A sum of squares for the XY model on a bow tie

Each site has a spin ½ with Pauli matrices X, Y, Z, and a string is a product of these. Enclose the lowest eigenvalue E₀ of
  (a) H = −X₁X₂ − X₁X₃ − X₂X₃ − X₃X₄ − X₃X₅ − X₄X₅ − Y₁Y₂ − Y₁Y₃ − Y₂Y₃ − Y₃Y₄ − Y₃Y₅ − Y₄Y₅
  (b) H = −3X₁X₂ − 2X₁X₃ − 2X₂X₃ − 2X₃X₄ − 2X₃X₅ − 3X₄X₅ − 2Y₁Y₂ − 3Y₁Y₃ − 3Y₂Y₃ − 2Y₃Y₄ − 2Y₃Y₅ + 3Y₄Y₅

Bounds are rounded outwards (lower ones down, upper ones up). Unless stated otherwise, percentages come from the rounded numbers as printed.

(a) Giving each term its own lowest eigenvalue, E₀ ≥ −12. The aim is to write the energy as a constant plus squares A†A, whose means cannot be negative. H is unchanged by the site permutations (1 4 2 5) and (1 2). Average the ground state over the group that these generate, and write ≃ between operators that then have equal means. Then H ≃ −2X₁X₂ − 4X₁X₃ − 2Y₁Y₂ − 4Y₁Y₃. In A†A, two strings with real coefficients leave a cross term only if they commute, and a relative factor i reverses that. Take
  A₁ = 8Y₃Y₄ − 5Y₄Y₅ + iY₁Z₂X₃ + iX₁Y₂Z₃ + 5iY₃Z₄X₅
    A₁†A₁ = 116 − 80Y₃Y₅ + 16Y₁Z₂Z₃Y₄ − 16X₁Y₂X₃Y₄ − 80X₄X₅ ≃ 116 − 80Y₁Y₃ + 16Y₁Z₂Z₃Y₄ − 16Y₁X₂X₃Y₄ − 80X₁X₂
  A₂ = 9 − 8X₂X₃ − 4Y₁Y₂ − 4Y₁Y₃ − 2iY₁Z₃X₄ + 2iX₂Z₃Y₄ + 2iZ₃X₄Y₅ + Y₁Y₅
    A₂†A₂ = 190 − 144X₂X₃ − 72Y₁Y₂ − 72Y₁Y₃ + 10Y₁Y₅ + 32Y₁X₂Y₃X₄ − 32Y₃Y₄ − 32X₂Y₃X₄Y₅ − 16Y₁X₂X₃Y₅ + 32Y₂Y₃ − 16Y₁Z₂Z₃Y₄ − 8Y₂Y₅ − 16X₃X₄ + 16Y₁X₂X₃Y₄ + 16Y₁X₃X₄Y₅ − 8Y₃Y₅ ≃ 190 − 160X₁X₃ − 72Y₁Y₂ − 80Y₁Y₃ + 2Y₁Y₄ + 16Y₁X₂X₃Y₄ − 16Y₁Z₂Z₃Y₄
Let W = A₁†A₁ + A₂†A₂, and compare it with the energy term by term:
operator | coefficient in W | in 40H
X₁X₂ | −80 | −80
X₁X₃ | −160 | −160
Y₁Y₂ | −72 | −80
Y₁Y₃ | −80 − 80 = −160 | −160
Y₁Z₂Z₃Y₄ | 16 − 16 = 0 | 0
Y₁X₂X₃Y₄ | −16 + 16 = 0 | 0
Y₁Y₄ | 2 | 0
1 | 116 + 190 = 306 | 0
So 40H ≃ W − 306 − 8Y₁Y₂ − 2Y₁Y₄. As ⟨W⟩ ≥ 0 and no string's mean exceeds 1 in size, E₀ ≥ (−306 − 8 − 2)/40 = −79/10 = −7.9.

For an upper bound, start from the uniform mixture with X₁X₃ = Y₁Y₃ = X₄X₅ = Y₄Y₅ = 1. With c = cos θ and s = sin θ, U = exp(iθG/2) has U†PU = cP + i·sPG if P anticommutes with G. Apply U in turn for
  G = X₁Y₂Z₃, c₁ = 3/5, s₁ = −4/5
  G = Y₃X₄Z₅, c₂ = 3/5, s₂ = −4/5
  G = Z₁X₂Y₃, c₃ = 4/5, s₃ = 3/5
  G = X₃Y₄Z₅, c₄ = 15/17, s₄ = 8/17
Only products of the fixed strings have nonzero means in the starting state, so ⟨X₁X₂⟩ = s₃ = 3/5, ⟨X₁X₃⟩ = c₁c₂ = 9/25, ⟨X₂X₃⟩ = c₁c₂s₃ = 27/125, ⟨X₃X₄⟩ = c₂s₄ = 24/85, ⟨X₃X₅⟩ = s₄ = 8/17, ⟨X₄X₅⟩ = c₂ = 3/5, ⟨Y₁Y₂⟩ = −s₁ = 4/5, ⟨Y₁Y₃⟩ = c₃c₄ = 12/17, ⟨Y₂Y₃⟩ = −s₁c₃c₄ = 48/85, ⟨Y₃Y₄⟩ = −s₂c₄ = 12/17, ⟨Y₃Y₅⟩ = −s₂ = 4/5, ⟨Y₄Y₅⟩ = c₄ = 15/17. This gives ⟨H⟩ = −3/5 − 9/25 − 27/125 − 24/85 − 8/17 − 3/5 − 4/5 − 12/17 − 48/85 − 12/17 − 4/5 − 15/17 ≤ −6.9877.

Hence −7.9 ≤ E₀ ≤ −6.9877, a gap of 13% of the trial energy's depth below the spectrum's mean (at 0). Numerically (uncertified) E₀ ≈ −7.5569, so the upper bound has 62% of the slack. Of the unrounded lower bound's slack in the ground state, in shares rounded to add up, the squares in turn hold 44%, 33%, and the leftover terms 23%.

(b) Term by term, E₀ ≥ −29. H is unchanged by the site permutations (1 2) and (4 5). Average the ground state over the group that these generate, and write ≃ between operators that then have equal means. Then H ≃ −3X₁X₂ − 4X₁X₃ − 4X₃X₄ − 3X₄X₅ − 2Y₁Y₂ − 6Y₁Y₃ − 4Y₃Y₄ + 3Y₄Y₅. Take
  A₁ = 4 − 6Y₂Y₃ − 6iX₁Y₂Z₃ − iX₁Z₂Y₃ + iX₃Z₄Y₅ + Z₁Z₂ − 2Z₁Z₃ + 2Z₂Z₃
    A₁†A₁ = 99 − 48Y₂Y₃ − 12Z₁Z₃ + 12Z₂Z₃ − 76X₁X₃ − 36X₁X₂ − 12Y₂Z₃Z₄Y₅ + 36X₂X₃ − 24Y₁Y₂ + 2Y₁Y₃ + 4Z₁Y₃Z₄Y₅ − 4Z₂Y₃Z₄Y₅ ≃ 99 − 46Y₁Y₃ − 40X₁X₃ − 36X₁X₂ − 12Y₁Z₃Y₄Z₅ − 24Y₁Y₂
  A₂ = 4X₄ − 4X₅ − 2iY₃Z₄ + 2iY₃Z₅ − iY₄Z₅ + iZ₄Y₅
    A₂†A₂ = 42 − 34X₄X₅ − 20Y₃Y₄ + 8Z₄Z₅ + 16Y₄Y₅ − 20Y₃Y₅ ≃ 42 − 34X₄X₅ − 40Y₃Y₄ + 8Z₄Z₅ + 16Y₄Y₅
  A₃ = 4X₃ − 4X₄ − 2iY₁Z₃ + iY₃Z₄ − iY₃Z₅ − 2iZ₄Y₅
    A₃†A₃ = 42 − 32X₃X₄ − 16Y₁Y₃ − 8Z₃Z₄ + 8Z₃Z₅ − 8Y₃Y₄ + 16Y₄Y₅ + 8Y₁Z₃Z₄Y₅ − 2Z₄Z₅ − 4Y₃Y₅ ≃ 42 − 32X₃X₄ − 16Y₁Y₃ − 12Y₃Y₄ + 16Y₄Y₅ + 8Y₁Z₃Y₄Z₅ − 2Z₄Z₅
Let W = 4A₁†A₁ + 3A₂†A₂ + 6A₃†A₃:
operator | in W | in 48H
X₁X₂ | 4·(−36) = −144 | −144
X₁X₃ | 4·(−40) = −160 | −192
X₃X₄ | 6·(−32) = −192 | −192
X₄X₅ | 3·(−34) = −102 | −144
Y₁Y₂ | 4·(−24) = −96 | −96
Y₁Y₃ | 4·(−46) + 6·(−16) = −280 | −288
Y₃Y₄ | 3·(−40) + 6·(−12) = −192 | −192
Y₄Y₅ | 3·16 + 6·16 = 144 | 144
Y₁Z₃Y₄Z₅ | 4·(−12) + 6·8 = 0 | 0
Z₄Z₅ | 3·8 + 6·(−2) = 12 | 0
1 | 4·99 + 3·42 + 6·42 = 774 | 0
So 48H ≃ W − 774 − 32X₁X₃ − 42X₄X₅ − 8Y₁Y₃ − 12Z₄Z₅. Thus E₀ ≥ (−774 − 32 − 42 − 8 − 12)/48 = −217/12 ≥ −18.0834.

For an upper bound, take these blocks side by side (unnormalized, with Z = 1 on ↑):
  |↑↑↑⟩ − 6|↑↑↓⟩ − 7|↑↓↑⟩ + 7|↑↓↓⟩ − 7|↓↑↑⟩ + 7|↓↑↓⟩ + 6|↓↓↑⟩ − |↓↓↓⟩ on sites 1, 2 and 3, with ⟨X₃⟩ = −22/27, ⟨Y₃⟩ = 0, ⟨X₁X₂⟩ = 22/27, ⟨X₁X₃⟩ = ⟨X₂X₃⟩ = 98/135, ⟨Y₁Y₂⟩ = 86/135, ⟨Y₁Y₃⟩ = ⟨Y₂Y₃⟩ = 14/27
  2|↑↑⟩ − |↑↓⟩ − |↓↑⟩ + 2|↓↓⟩ on sites 4 and 5, with ⟨X₄⟩ = ⟨X₅⟩ = −4/5, ⟨Y₄⟩ = ⟨Y₅⟩ = 0, ⟨X₄X₅⟩ = 1, ⟨Y₄Y₅⟩ = −3/5
A term's mean is the product of its parts' means in the blocks. This gives ⟨H⟩ = −3·(22/27) − 2·(98/135) − 2·(98/135) − 2·(−22/27)·(−4/5) − 2·(−22/27)·(−4/5) − 3 − 2·(86/135) − 3·(14/27) − 3·(14/27) + 3·(−3/5) = −2314/135 ≤ −17.1407.

Hence −18.0834 ≤ E₀ ≤ −17.1407, a gap of 5.5% of the trial energy's depth below the spectrum's mean (at 0). Numerically E₀ ≈ −17.4753, so the lower bound has 65% of the slack. The squares hold 7%, 6%, 24%, and the leftover terms 63%.